Two strictly correlated electrons in a double dot

In the continuous plane, the density ρ is a sum of normalized Gaussians ∝ exp(−a|r − R|²) with centres R on the z axis: weight 1.75 with a = 1 at z = 0 and weight 0.25 with a = 2 at z = 2.5. At distance d the two electrons repel with 1/d. V is the least mean repulsion of any plan, a joint distribution of their positions with density ρ.

Bounds on V are rounded outwards (lower ones down, upper ones up). Percentages come from the printed numbers.

Let s be the distance from the z axis. Each electron has ⟨z⟩ = 0.312, a variance of 1.15 in z, and ⟨s²⟩ = 0.469. The mean d² is at most about 4(1.15 + 0.469), which would need a fixed centre of mass. As 1/d is falling and convex in d², V ≥ 0.392, which misses by 18% of V (in percentages, the best upper bound below stands for V). Independent electrons would repel by 1.08 (uncertified).

Putting them on opposite sides of the axis keeps ρ and maximizes d² = (z − z′)² + (s + s′)², which leaves a transport problem in the half-plane of (z, s). On a mesh, a plan that pairs cells gives an upper bound. A bilinear Kantorovich potential with u(r) + u(r′) ≤ 1/d everywhere gives V ≥ ∫ρu. Both allow for the curvature of 1/d, at most 2/d³, inside the cells, and for the density beyond the mesh.
cells | V ≥ | V ≤ | gap/V | time
18×6 | 0.422 | 0.488 | 14% | 0.2 s
30×10 | 0.4652 | 0.4798 | 3.1% | 0.3 s
48×16 | 0.4735 | 0.4779 | 0.92% | 2 s
72×24 | 0.47551 | 0.47714 | 0.34% | 16 s
108×36 | 0.47618 | 0.47685 | 0.14% | 180 s

Moving the dots, with their shapes fixed (72×24 cells):
centres | V ≥ | V ≤
0, 0.625 | 0.5713 | 0.5738
0, 1.25 | 0.5351 | 0.5372
0, 3.75 | 0.4457 | 0.4474

The rest is uncertified, from the finest mesh. For an electron at a given z, the table has the density per unit length, the mean number to its left, its partner's mean position and distance, u on and off the axis, and half the Hartree potential on the axis, which an independent partner would give. Only the potentials' slopes are comparable.
z | per length | number to the left | partner's z | distance | u, s = 0 | u, s = 0.5 | ½v_H
−1 | 0.36 | 0.14 | 0.6 | 1.9 | 0.230 | 0.197 | 1.04
−0.5 | 0.77 | 0.42 | 1.1 | 2.0 | 0.358 | 0.320 | 1.42
0 | 0.99 | 0.88 | 1.2 | 2.3 | 0.429 | 0.389 | 1.60
0.5 | 0.77 | 1.33 | −0.8 | 1.9 | 0.409 | 0.347 | 1.44
1 | 0.37 | 1.61 | −0.6 | 1.9 | 0.267 | 0.231 | 1.09
1.5 | 0.13 | 1.73 | −0.5 | 2.2 | 0.138 | 0.117 | 0.82
2 | 0.14 | 1.79 | −0.4 | 2.5 | 0.041 | 0.028 | 0.73
2.5 | 0.20 | 1.87 | −0.1 | 2.7 | −0.033 | −0.043 | 0.68
3 | 0.12 | 1.96 | 0.1 | 3.0 | −0.096 | −0.102 | 0.55

The plan has a correlation coefficient of −0.39 along the axis and −0.69 across it. Its mean d² is 4.803, against the limit of 6.48, and d has mean 2.156 and spread 0.39. With 1.68 electrons below z = 1.25, both lie on one side of it with probability 0.68; the least possible is 0.68, and independence gives 0.73.